Twelve spin-polarized fermions on Haldane's sphere at 2l = 18 with Gaussian repulsion in the n = 1 level

N = 12 spin-polarized fermions share the 19 orbitals of one Landau level on a sphere, a finite shell with l = 9. That is one flux quantum above the value 2l = (5/3) N − 3 of the Read–Rezayi ν = 3/5 state. With n_m the number of pairs of angular momentum 2l − m (m odd), and Haldane's pseudopotentials V_m as coefficients,
H = 0.673 n₁ + 0.548 n₃ + 0.452 n₅ + 0.378 n₇ + 0.323 n₉ + 0.282 n₁₁ + 0.253 n₁₃ + 0.234 n₁₅ + 0.224 n₁₇.
These are the rounded values for exp(−r²/18) in the n = 1 Landau level, with r the chord in magnetic lengths ℓ and radius √8. There is no neutralizing background. Bound the ground-state energy E.

Bounds are rounded outwards (lower ones down, upper ones up), and the certificate's constant down. Gaps come from the printed numbers, and the shares of the excess are rounded to sum to 100%.

The 9 numbers n_m ≥ 0 sum to 66. Spread evenly over the pair states they give 29.6811, the mean energy of all 50,388 states. The occupations 1110000011111111100 of the L_z orbitals give E ≤ 29.1272. An unrestricted determinant (0.3 s) gives E ≤ 29.0714. The best vector in 1,656 occupation states (0.1 s) gives E ≤ 28.9459. Gaps to the best upper bound are given as shares of the 0.7352 gained below that mean.

Minimizing ⟨H⟩ over mean n_m, under conditions that every state obeys, bounds E from below. The rank-k density multipole has the square G_k = 12 + 2 Σ R_k(m) n_m ≥ 0, where the 6j symbol in R_k(m) = 19(−1)^m{9 9 18−m; 9 9 k} makes it a polynomial in x = (18 − m)(19 − m)/180 − 1: R₁ = x, R₂ = (180 x² + x − 60)/119. The seven holes form h_m = n_m − (5/19) w_m ≥ 0 pairs in a channel of w_m states, so n₁ ≥ 175/19, n₃ ≥ 155/19, n₅ ≥ 135/19 and so on.
With G₁ alone, the minimum 28.0382 has n₅ = 41.76 and n₇ = 24.24, where R₁ ≈ 0.011, −0.267 and G₁ = 0. Dually, with rounded multipliers, every V_m ≥ 0.4490 + 0.2664 R₁, and Σ R_k n_m ≥ −6, so E ≥ 66·0.4490 − 6·0.2664 ≥ 28.0356.
With G₁ and G₂ alone, the minimum 28.9027 has n₃ ≈ 35.22, n₇ = 686/39 and n₁₇ ≈ 13.19, where R₂ ≈ −0.333, −0.399, 0.967 and G₁ = G₂ = 0. Dually, again with rounded multipliers, every V_m ≥ 0.4664 + 0.2795 R₁ + 0.0351 R₂, so E ≥ 66·0.4664 − 6·0.3146 ≥ 28.8948.
With G₁, …, G₃ alone, the minimum 28.9246 has n₁ ≈ 8.90, n₃ ≈ 17.42, n₇ ≈ 28.50 and n₁₅ = 425/38, where R₃ ≈ −0.177, −0.424, 0.350, −0.628 and G₁ = G₂ = G₃ = 0.
With G₁, …, G₅ alone, the minimum 28.9255 has n₁ ≈ 8.26, n₃ ≈ 19.17, n₇ ≈ 25.90, n₁₃ ≈ 5.62 and n₁₅ ≈ 7.05, where R₅ ≈ −0.470, 0.327, −0.351, 0.363, −0.187 and G₁ = G₂ = G₃ = G₅ = 0.
Each row gives the bound, and the multipole that its minimum violates most, both from unrounded n_m.
conditions | E ≥ | gap | worst multipole | time
G_k, k ≤ 1 | 28.0382 | 123% | G₂ = −49 | <1 ms
G_k, k ≤ 2 | 28.9027 | 5.9% | G₉ = −37 | <1 ms
G_k, k ≤ 3 | 28.9246 | 2.9% | G₈ = −13 | <1 ms
G_k, k ≤ 4 | 28.9246 | 2.9% | G₈ = −13 | <1 ms
G_k, k ≤ 5 | 28.9255 | 2.8% | G₉ = −13 | <1 ms
G_k, k ≤ 6 | 28.9255 | 2.8% | G₉ = −13 | <1 ms
G_k, k ≤ 8 | 28.9267 | 2.6% | G₉ = −24 | 1 ms
G_k, k ≤ 10 | 28.9296 | 2.2% | G₁₃ = −5.2 | 1 ms
G_k, k ≤ 12 | 28.9296 | 2.2% | G₁₃ = −5.2 | 2 ms
G_k, k ≤ 16 | 28.9311 | 2.0% | all ≥ 0 | 2 ms
all G_k, holes | 28.9333 | 1.7% | all ≥ 0 | 3 ms
Onsager's choice, subtracting the potential's own multipole expansion, gives 28.9141 (gap 4.3%).

A rounded certificate for the full linear program subtracts
0.13981 G₁ + 0.01761 G₂ + 0.00005 G₃ + 0.00006 G₉ + 0.00212 h₁ + 0.00071 h₉ + 0.00069 h₁₁ + 0.00044 h₁₃
from H, leaving the constant −1.863287 and pair energies ≥ 0.466607. So E ≥ 66·0.466607 − 1.863287 ≥ 28.9327. The best trial state's excess of 0.0132 over that sits, by unrounded values, in G₂ (64%), h₉ (12%), h₁₁ (11%) and h₁₃ (5%), with the other 8% in smaller terms. The unrounded certificate, which isn't printed, proves the stronger 28.9333.

For cubic O, O†O + OO† has no three-body part, so it constrains the n_m too. Its positivity for O = a†a†a† (T1: 23 blocks up to 3×3, 20 ms) gives 28.9340 (gap 1.6%). Adding O = a†a†a (T2: 27 blocks up to 9×9, 50 ms) gives 28.9419 (gap 0.54%). In all, 28.9419 ≤ E ≤ 28.9459, with the lower bound from the run with T2, whose own certificate isn't printed.

The mean n_m at each optimum, and the structure factor from all the unrounded n_m (uncertified):
m | x | spread evenly | linear program | + T1, T2 | best trial
1 | 0.70 | 13.51 | 9.21 | 9.41 | 9.30
3 | 0.33 | 11.96 | 13.84 | 14.35 | 14.90
5 | 0.01 | 10.42 | 12.06 | 11.82 | 11.40
7 | −0.27 | 8.88 | 12.60 | 9.16 | 8.69
9 | −0.50 | 7.33 | 5.00 | 7.04 | 7.23
11 | −0.69 | 5.79 | 3.95 | 5.60 | 5.98
13 | −0.83 | 4.25 | 2.89 | 4.35 | 4.46
15 | −0.93 | 2.70 | 2.90 | 2.95 | 2.83
17 | −0.99 | 1.16 | 3.53 | 1.31 | 1.20
G_k/12 for k = 1, …, 12, linear program: 0, 0, 0, 1.52, 0.16, 0.95, 0.52, 0.64, 0, 0.48, 0.44, 0.29.
+ T1, T2: 0.00, 0.02, 0.27, 0.83, 0.81, 0.69, 0.55, 0.42, 0.33, 0.29, 0.28, 0.29.
Best trial: 0.00, 0.04, 0.26, 0.73, 0.92, 0.74, 0.54, 0.40, 0.30, 0.26, 0.27, 0.30.

Adding ⟨H⟩ ≤ 28.946 and extremizing each quantity proves that every ground state has 9.21 ≤ ⟨n₁⟩ ≤ 10.39, 11.95 ≤ ⟨n₃⟩ ≤ 15.73, 6.14 ≤ ⟨G₅⟩ ≤ 13.76 and G₁ ≤ 0.0288. As L(L + 1) = 90 G₁, its angular momentum is L ≤ 1, out of a possible 42.